A moment bootstrap for the Hubbard model with exchange on the square lattice with diagonal bonds at n = 1

Spin-½ electrons move on an infinite two-dimensional lattice. The bond vectors, in the lattice basis, are of two types:
  α (sides): (1,0), (0,1), with t = 1, J = 0.4
  β (diagonals): (1,1), (1,−1), with t = 0.5, J = 0.1
Each site has eight bonds.

  H = Σ_bonds [−t T_ij + J S_i·S_j] + Σ_sites U d_i,

with T_ij = Σ_σ (c†_iσ c_jσ + h.c.), n_i = n_i↑ + n_i↓, d_i = n_i↑ n_i↓ and S_i the spin at i. Here U = 3. There is n = 1 electron per site, and e is the ground-state energy per site. Which families of operators raise the lower bound on e most?

Bounds on e are rounded outwards (lower ones down, upper ones up). Gaps and percentages come from the rounded bounds.

For any operators O_a, the matrix ⟨O_a† O_b⟩ is positive semidefinite. The expectation values (moments) of a ground state averaged over the symmetries of H obey this. So the least energy of all symmetric moments that do, and that have the given density, is a lower bound, which a sum of squares certifies. Sites are named by position, so 10 is the site at (1,0). The equation of motion
  [c↑(11), H] = −0.5 [c↑(00) + c↑(02) + c↑(20) + c↑(22)] − [c↑(01) + c↑(10) + c↑(12) + c↑(21)] + 3 n↓(11) c↑(11) + 0.05([S(00) + S(02) + S(20) + S(22)]·σ c(11))↑ + 0.2([S(01) + S(10) + S(12) + S(21)]·σ c(11))↑
suggests which O to try, with σ the Pauli matrices.

Positive density matrices on single bonds, kept throughout, give e ≥ −5.7296. At that optimum the amplitudes g = ⟨c†_i↑ c_j↑⟩ around a site have Σg² = 4 × 0.4915² + 4 × 0.4914² ≈ 1.932, above Pauli's limit ⟨n↑⟩(1 − ⟨n↑⟩) = 0.500 × 0.500 ≈ 0.250. Operators are taken from windows: those of radius 0 to 3, counted in bonds, around the sites 00 01 10 11 hold 4, 16, 36 and 64 sites. Taking as O every c_i and c†_i in the largest window gives −2.4212. That optimum has Σg² = 4 × 0.196² + 4 × 0.049² ≈ 0.163. The site is empty, spin up, spin down or doubly occupied with probabilities 0.020, 0.480, 0.480 and 0.020, for which Cauchy–Schwarz allows 0.480(√0.020 + √0.020)² ≈ 0.038, so no state has these moments. Adding b_iσ = (2n_i,−σ − 1)c_iσ gives −1.7871. With windows of radius 0, 1, 2 and 3 this bound is −2.2022, −1.8519, −1.7975 and −1.7871.

Upper bounds come from trial states. Uncorrelated sites, filled at random so as to minimize just the on-site terms, have energy 0. A Hartree–Fock state in a doubled cell (local spins up to 0.31, hardly any net spin) gives e ≤ −1.0378. Separate strips holding 3/4 of the bonds, in matrix-product states of bond dimension 120, give e ≤ −1.0042. A gap is the distance from a lower bound to −1.0378, relative to the energy 1.0378 gained over the uncorrelated sites.

Each round now tries every remaining family and keeps the best. One-site operators fill the window of radius 1, and the others that of radius 0, which has 6 bonds. Here a pair i, j is a bond; a triple i, j, k is any three connected sites; ñ_i = n_i − 1. Adjoints and all spin components are included. The 4-site ρ is the density matrix of the sites 00 01 10 11. A ground state also has ⟨[H, O]⟩ = 0, which is tried for number-conserving O of low degree whose equation needs no new moments. Each entry is the rise of the rounded lower bound, in percent of the distance 0.7493 from −1.7871 to the upper bound, and 0 stands for anything under 0.05.
family | new moments at first | round 1 | round 2 | round 3 | round 4 | round 5 | round 6
{n_i, n_i², S_i, c†_i c_j} | 63 | 42.1 | 0 | 0 | 0 | 0 | 0
{c_i c_i, c_i c_j} | 24 | 8.7 | 0 | 0 | 0 | 0 | 0
ñ_i c_j | 147 | 0.5 | 0.7 | 0.3 | 0.3 | 0.4 | 0.3
S_i c_j | 149 | 58.0 | kept | kept | kept | kept | kept
c†_i c_j c_j | 151 | 0.2 | 0.5 | 0.4 | 0.4 | kept | kept
{c†_i b_j, b†_i b_j} | 41 | 9.2 | 0 | 0 | 0 | 0 | 0
S_i b_j | 149 | 43.8 | 2.2 | kept | kept | kept | kept
ñ_i b_j | 147 | 2.3 | 0.4 | 0.1 | 0 | 0.1 | 0.1
c†_i c_j c_k | 389 | 25.9 | 0.6 | 0.3 | 0.4 | 0.4 | kept
4-site ρ | 157 | 39.8 | 0.5 | 0.4 | kept | kept | kept
⟨[H, O]⟩ = 0 | 0 | no equations | no equations | no equations | no equations | no equations | no equations
Most of what {n_i, n_i², S_i, c†_i c_j} offered in round 1 is also supplied by S_i c_j. Most of what S_i b_j offered in round 1 is also supplied by S_i c_j.

In the ladder each row adds to those above it. The last columns are some uncertified means at one optimum. Sums and limits use their unrounded values.
added | moments | largest matrix | seconds for this solve alone | lower bound | gap | d_i | T_ij on α | S_i·S_j on α | T_ij on β | S_i·S_j on β | Σg² | its Cauchy–Schwarz limit
bonds only | 18 | 4 | <0.1 | −5.7296 | 452% | 0.204 | 1.966 | −0.444 | 1.966 | −0.444 | 1.932 | 0.242
c_i | 51 | 64 | 0.1 | −2.4212 | 133% | 0.020 | 0.783 | −0.720 | 0.195 | −0.720 | 0.163 | 0.038
b_i | 117 | 128 | 0.7 | −1.7871 | 72% | 0.093 | 0.660 | −0.581 | 0.168 | −0.564 | 0.116 | 0.151
S_i c_j | 266 | 140 | 1 | −1.3526 | 30% | 0.115 | 0.681 | −0.247 | 0.149 | 0.056 | 0.122 | 0.177
S_i b_j | 413 | 152 | 2 | −1.3364 | 29% | 0.121 | 0.688 | −0.241 | 0.142 | 0.059 | 0.123 | 0.183
4-site ρ | 543 | 152 | 3 | −1.3333 | 28% | 0.123 | 0.691 | −0.236 | 0.141 | 0.057 | 0.124 | 0.185
c†_i c_j c_j | 680 | 164 | 3 | −1.3301 | 28% | 0.122 | 0.689 | −0.235 | 0.142 | 0.057 | 0.124 | 0.185
c†_i c_j c_k | 1037 | 188 | 6 | −1.3270 | 28% | 0.122 | 0.688 | −0.233 | 0.142 | 0.050 | 0.123 | 0.185
ñ_i c_j | 1174 | 200 | 10 | −1.3245 | 28% | 0.122 | 0.687 | −0.234 | 0.141 | 0.052 | 0.123 | 0.185
all the others at once | 1397 | 212 | 8 | −1.3227 | 27% | 0.124 | 0.691 | −0.233 | 0.137 | 0.054 | 0.124 | 0.186
A spin with eight neighbours has Σ_j S_i·S_j ≥ −2.5. In the row 'b_i', a site holds a spin with probability 0.814, which allows −2.035, yet the sum is −4.580. The later rows respect this to 0.01.

From the bound −1.3245 after round 6, leaving out c_i costs 0.3118; b_i costs 0.1601; S_i c_j costs 0.0873; S_i b_j costs 0.0114; c†_i c_j c_j costs 0.0039; 4-site ρ costs 0.0029; c†_i c_j c_k costs 0.0028; ñ_i c_j costs 0.0025.

The gap 0.2849 of the best bound splits among the terms of H by the difference of their uncertified means:
term | coefficient per site | mean in the bound | in the best trial state | part of the gap
d_i | 3 | 0.1236 | 0.1521 | 0.086
T_ij on α bonds | −2 | 0.6905 | 0.6996 | −0.018
S_i·S_j on α bonds | 0.8 | −0.2327 | −0.1438 | 0.071
T_ij on β bonds | −1 | 0.1372 | 0.0000 | 0.137
S_i·S_j on β bonds | 0.2 | 0.0544 | 0.0995 | 0.009

Result: −1.3227 ≤ e ≤ −1.0378, a gap of 27%.